Certified correlations of the spin-(1, ½) Heisenberg sawtooth chain

Each cell n ∈ ℤ has spins aₙ and bₙ of lengths 1 and ½ (ħ = 1), and

H = Σₙ [aₙ·bₙ + bₙ·aₙ₊₁ + 0.75 aₙ·aₙ₊₁].

Bound the mean of O = aₙ·aₙ₊₁, averaged over n, in every ground state, and then other correlations.

Bounds, including those on probabilities, are rounded outwards (lower ones down, upper ones up). Widths and probabilities come from the printed bounds.

The spectrum of O runs from −2 to 1. A matrix-product state of bond dimension χ = 48 has energy at most U = −1.4235 per cell. A ground state of H is a trial state for H + tΣₙO, so if that operator's energy is at least L(t), then t⟨O⟩ ≥ L(t) − U.

For t = 0.5, that operator is the sum of the translates of

K = 0.4 a₁·b₁ + 0.6 a₂·b₂ + 0.6 b₁·a₂ + 0.4 b₂·a₃ + 0.625 a₁·a₂ + 0.625 a₂·a₃.

The lowest sectors of K begin at −2.0671 for total spin 0, −2.063 for 1 and −2.0670 for 2. So ⟨O⟩ ≥ (−2.068 + 1.4235)/0.5 ≥ −1.289.

For t = −0.5, take

K = a₁·b₁ + b₁·a₂ + 0.25 a₁·a₂.

For total spin ½, with a₁ + b₁ of length ½ or 3/2, the matrix is [[−1, √2/4], [√2/4, −3/4]]. The sectors of K begin at −1.25 for total spin ½, −1.25 for 3/2 and 1.25 for 5/2. So ⟨O⟩ ≤ (−1.25 + 1.4235)/(−0.5) ≤ −0.347.

Averaged over translations, any state's density matrix on the consecutive sites b₁, a₂, b₂, a₃, b₃, a₄, b₄, a₅, b₅ (written b₁…b₅) has equal marginals on its first and last seven spins. Minimizing the energy over all such matrices, at round values of t picked with hindsight from the optimization below, gives:

t | L(t) | ⟨O⟩
−0.5 | −1.247 | ≤ −0.353
−0.2 | −1.3257 | ≤ −0.489
−0.1 | −1.3958 | ≤ −0.277
0.1 | −1.5518 | ≥ −1.283
0.2 | −1.6455 | ≥ −1.110
0.5 | −2.020 | ≥ −1.193

With t optimized for each side, and shown rounded, the interval closes as follows. Each row rests on separate certificates, which are not printed. At infinite t, H drops out, which leaves a bound on O alone, such as an end of its spectrum. Widths are fractions of the operator's spectral range.

best cluster tried of each length, by L(0) | L(0) | best t (lower, upper) | ⟨O⟩ | width | time
a₁b₁a₂ | −1.75001 | ∞, −0.50 | −2 to −0.346 | 55% | 0.03 s
a₁…b₂ | −1.75001 | ∞, −0.50 | −2 to −0.346 | 55% | 0.06 s
a₁…a₃ | −1.508 | 0.499, −0.5009 | −1.280 to −0.347 | 31% | 0.07 s
a₁…b₃ | −1.493 | 0.419, −0.348 | −1.264 to −0.405 | 29% | 0.09 s
a₁…a₄ | −1.484 | 0.2583, −0.25 | −1.197 to −0.485 | 24% | 0.2 s
a₁…b₄ | −1.484 | 0.226, −0.251 | −1.195 to −0.486 | 24% | 0.4 s
b₁…b₅ | −1.471 | 0.2045, −0.2535 | −1.110 to −0.522 | 20% | 3 s

Without any U, b₁…b₅ allows −1.501 to 1; with U = −0.916 (χ = 1), −1.501 to 0.659; with U = −1.267 (χ = 2), −1.446 to −0.057; with U = −1.395 (χ = 4), −1.228 to −0.411; with U = −1.4176 (χ = 8), −1.138 to −0.498.

The same method bounds other means. The last two columns, from the density matrix that gives L(0) and from the trial state, are uncertified.

operator | spectral range | proved on b₁…b₅ | width | at L(0) | trial state
aₙ·bₙ | 1.5 | −1 to 0.305 | 87% | −0.445 | −0.824
bₙ·aₙ₊₁ | 1.5 | −1 to 0.305 | 87% | −0.445 | −0.018
aₙ·aₙ₊₁ | 3 | −1.110 to −0.522 | 20% | −0.775 | −0.775
bₙ·bₙ₊₁ | 1 | −0.189 to 0.215 | 40% | 0.107 | 0.083
aₙ·bₙ₊₁ | 1.5 | −0.349 to 0.394 | 50% | −0.059 | 0.066
bₙ·aₙ₊₂ | 1.5 | −0.349 to 0.394 | 50% | −0.059 | −0.118
aₙ·aₙ₊₂ | 3 | −0.331 to 0.855 | 40% | 0.573 | 0.463
bₙ·bₙ₊₂ | 1 | −0.323 to 0.191 | 51% | 0.084 | 0.068
aₙ·bₙ₊₂ | 1.5 | −0.416 to 0.323 | 49% | −0.068 | −0.168

These averages over n have consequences. The spins aₙ and bₙ add up to ½ with mean probability 13.0 to 100.0%. The spins bₙ and aₙ₊₁ add up to ½ with mean probability 13.0 to 100.0%. The signs of ⟨aₙ·bₙ⟩, ⟨bₙ·aₙ₊₁⟩, ⟨bₙ·bₙ₊₁⟩, ⟨aₙ·bₙ₊₁⟩, ⟨bₙ·aₙ₊₂⟩, ⟨aₙ·aₙ₊₂⟩, ⟨bₙ·bₙ₊₂⟩ and ⟨aₙ·bₙ₊₂⟩ stay open.